Four particles on a line with contact forces, of masses 2, 2, 3 and 3

In the 1D continuum (ħ = 1), four particles with masses 2, 2, 3 and 3 have
H = p₁²/4 + p₂²/4 + p₃²/6 + p₄²/6 − δ(x₁₂) − 4δ(x₁₃) − 4δ(x₁₄) − 4δ(x₂₃) − 4δ(x₂₄).
E is the bottom of the spectrum at zero total momentum, with no exchange symmetry imposed. Here xᵢⱼ = xᵢ − xⱼ.

Final and intermediate bounds are rounded outwards (lower ones down, upper ones up). Percentage gaps come from the printed bounds.

1. Pairs. If the momentum k is conjugate to a separation x, the lowest level of ak² − gδ(x) is −g²/(4a). A sum of such terms is at least the sum of their minima, and repulsions can be dropped. If each particle splits its kinetic energy equally among its attractive pairs, they get a = 1/6, 1/6, 1/6, 1/6, 1/6, and E ≥ −(1/(1/6) + 4·16/(1/6))/4 = −97.5.

2. Local energy. The kinks of ψ = exp(−0.2(5|x₁₂| + 24|x₁₃| + 24|x₁₄| + 24|x₂₃| + 24|x₂₄|)) cancel every δ. With the particles in a given order, ψ decays along each gap at a rate that sums the coefficients across it. Let Q = Σ (change of rate at a particle)²/(its mass). With rates in units of 0.2, Hψ/ψ = −0.02Q. Up to symmetry, with relative multiplicities marked ×, the orders are
1234 (×2): rates 53, 96, 48; Q = 53²/2 + 43²/2 + 48²/3 + 48²/3 = 3865
1324 (×2): rates 53, 53, 48; Q = 53²/2 + 5²/2 + 48²/3 = 2185
1342: rates 53, 53, 53; Q = 53²/2 + 53²/2 = 2809
3124: rates 48, 53, 48; Q = 48²/3 + 5²/2 + 5²/2 + 48²/3 = 1561
By Barta's inequality the worst order, 1234, gives E ≥ −0.02·3865 = −77.3.

3. The same ψ as a trial state. An order's weight is its relative multiplicity (1 unless marked) over the product of its rates:
Σ weights = 2/244224 + 2/134832 + 1/148877 + 1/122112 ≤ 0.000037929,
Σ weights·Q = 7730/244224 + 4370/134832 + 2809/148877 + 1561/122112 ≥ 0.095713,
so E ≤ −0.02·0.095713/0.000037929 ≤ −50.46.

Result: −77.3 ≤ E ≤ −50.46. Relative to the trial state's total binding, 50.46, the gaps are 93.2% (equal shares) and 53.2% (local energy). Orders equivalent to 1234 hold 21.6% of ψ², and those equivalent to 1324, with the largest weight, hold 39.1%.

The same argument bounds each pair of fragments. Their largest Q add up to one of these values, each shown for one split:
234 and 1: 48²/2 + 24²/3 + 24²/3 = 1536
124 and 3: 29²/2 + 19²/2 + 48²/3 = 1369
34 and 12: 5²/2 + 5²/2 = 25
24 and 13: 24²/2 + 24²/3 + 24²/2 + 24²/3 = 960
So the break-up threshold is at least −0.02·1536 = −30.72, and the cluster is bound by at least 19.74.

Second case. Four particles with masses 3, 3, 2 and 2 have
H = p₁²/6 + p₂²/6 + p₃²/4 + p₄²/4 − δ(x₁₂) − 4δ(x₁₃) − 4δ(x₁₄) − 4δ(x₂₃) − 4δ(x₂₄) + δ(x₃₄).

1. Pairs. If each particle splits its kinetic energy equally among its attractive pairs, they get a = 1/9, 13/72, 13/72, 13/72, 13/72, and E ≥ −(1/(1/9) + 4·16/(13/72))/4 = −4725/52 ≥ −90.87.

2. Local energy. The kinks of ψ = exp(−0.1(15|x₁₂| + 48|x₁₃| + 48|x₁₄| + 48|x₂₃| + 48|x₂₄| − 10|x₃₄|)) cancel every δ. With rates in units of 0.1, Hψ/ψ = −0.005Q. Up to symmetry, with relative multiplicities marked ×, the orders are
1234 (×2): rates 111, 192, 86; Q = 111²/3 + 81²/3 + 106²/2 + 86²/2 = 15610
1324 (×2): rates 111, 101, 86; Q = 111²/3 + 10²/2 + 15²/3 + 86²/2 = 7930
1342: rates 111, 101, 111; Q = 111²/3 + 10²/2 + 10²/2 + 111²/3 = 8314
3124: rates 86, 101, 86; Q = 86²/2 + 15²/3 + 15²/3 + 86²/2 = 7546
By Barta's inequality the worst order, 1234, gives E ≥ −0.005·15610 = −78.05.

3. The same ψ as a trial state.
Σ weights = 2/1832832 + 2/964146 + 1/1244421 + 1/746996 ≤ 0.0000053079,
Σ weights·Q = 31220/1832832 + 15860/964146 + 8314/1244421 + 7546/746996 ≥ 0.050266,
so E ≤ −0.005·0.050266/0.0000053079 ≤ −47.35.

Result: −78.05 ≤ E ≤ −47.35. Relative to the trial state's total binding, 47.35, the gaps are 91.9% (equal shares) and 64.8% (local energy). Orders equivalent to 1234 hold 20.6% of ψ², and those equivalent to 1324, with the largest weight, hold 39.1%.

The same argument bounds each pair of fragments. Their largest Q (0 for one without attraction) add up to one of these values, each shown for one split:
234 and 1: 96²/3 + 58²/2 + 38²/2 = 5476
124 and 3: 63²/3 + 33²/3 + 96²/2 = 6294
34 and 12: 15²/3 + 15²/3 = 150
24 and 13: 48²/3 + 48²/2 + 48²/3 + 48²/2 = 3840
So the break-up threshold is at least −0.005·6294 = −31.47, and the cluster is bound by at least 15.88.

Third case. Four particles with masses 3, 3, 2 and 2 have
H = p₁²/6 + p₂²/6 + p₃²/4 + p₄²/4 + δ(x₁₂) − 2δ(x₁₃) − 2δ(x₁₄) − 2δ(x₂₃) − 2δ(x₂₄).

1. Pairs. If each particle splits its kinetic energy equally among its attractive pairs, they get a = 5/24, 5/24, 5/24, 5/24, and E ≥ −(4·4/(5/24))/4 = −19.2.

2. Local energy. The kinks of ψ = exp(−0.3(−5|x₁₂| + 8|x₁₃| + 8|x₁₄| + 8|x₂₃| + 8|x₂₄|)) cancel every δ. With rates in units of 0.3, Hψ/ψ = −0.045Q. Up to symmetry, with relative multiplicities marked ×, the orders are
1234 (×2): rates 11, 32, 16; Q = 11²/3 + 21²/3 + 16²/2 + 16²/2 = 1330/3
1324 (×2): rates 11, 11, 16; Q = 11²/3 + 5²/3 + 16²/2 = 530/3
1342: rates 11, 11, 11; Q = 11²/3 + 11²/3 = 242/3
3124: rates 16, 11, 16; Q = 16²/2 + 5²/3 + 5²/3 + 16²/2 = 818/3
By Barta's inequality the worst order, 1234, gives E ≥ −0.045·(1330/3) = −19.95.

3. The same ψ as a trial state.
Σ weights = 2/5632 + 2/1936 + 1/1331 + 1/2816 ≤ 0.0024946,
Σ weights·Q = (2660/3)/5632 + (1060/3)/1936 + (242/3)/1331 + (818/3)/2816 ≥ 0.49737,
so E ≤ −0.045·0.49737/0.0024946 ≤ −8.97.

Result: −19.2 ≤ E ≤ −8.97. Relative to the trial state's total binding, 8.97, the gaps are 114% (equal shares) and 122% (local energy). Orders equivalent to 1234 hold 14.2% of ψ², and those equivalent to 1324, with the largest weight, hold 41.4%.

The same argument bounds each pair of fragments. Their largest Q (0 for one without attraction) add up to one of these values, each shown for one split:
234 and 1: 16²/3 + 8²/2 + 8²/2 = 448/3
124 and 3: 3²/3 + 13²/3 + 16²/2 = 562/3
34 and 12: 0
24 and 13: 8²/3 + 8²/2 + 8²/3 + 8²/2 = 320/3
So the break-up threshold is at least −0.045·(562/3) = −8.43, and the cluster is bound by at least 0.54.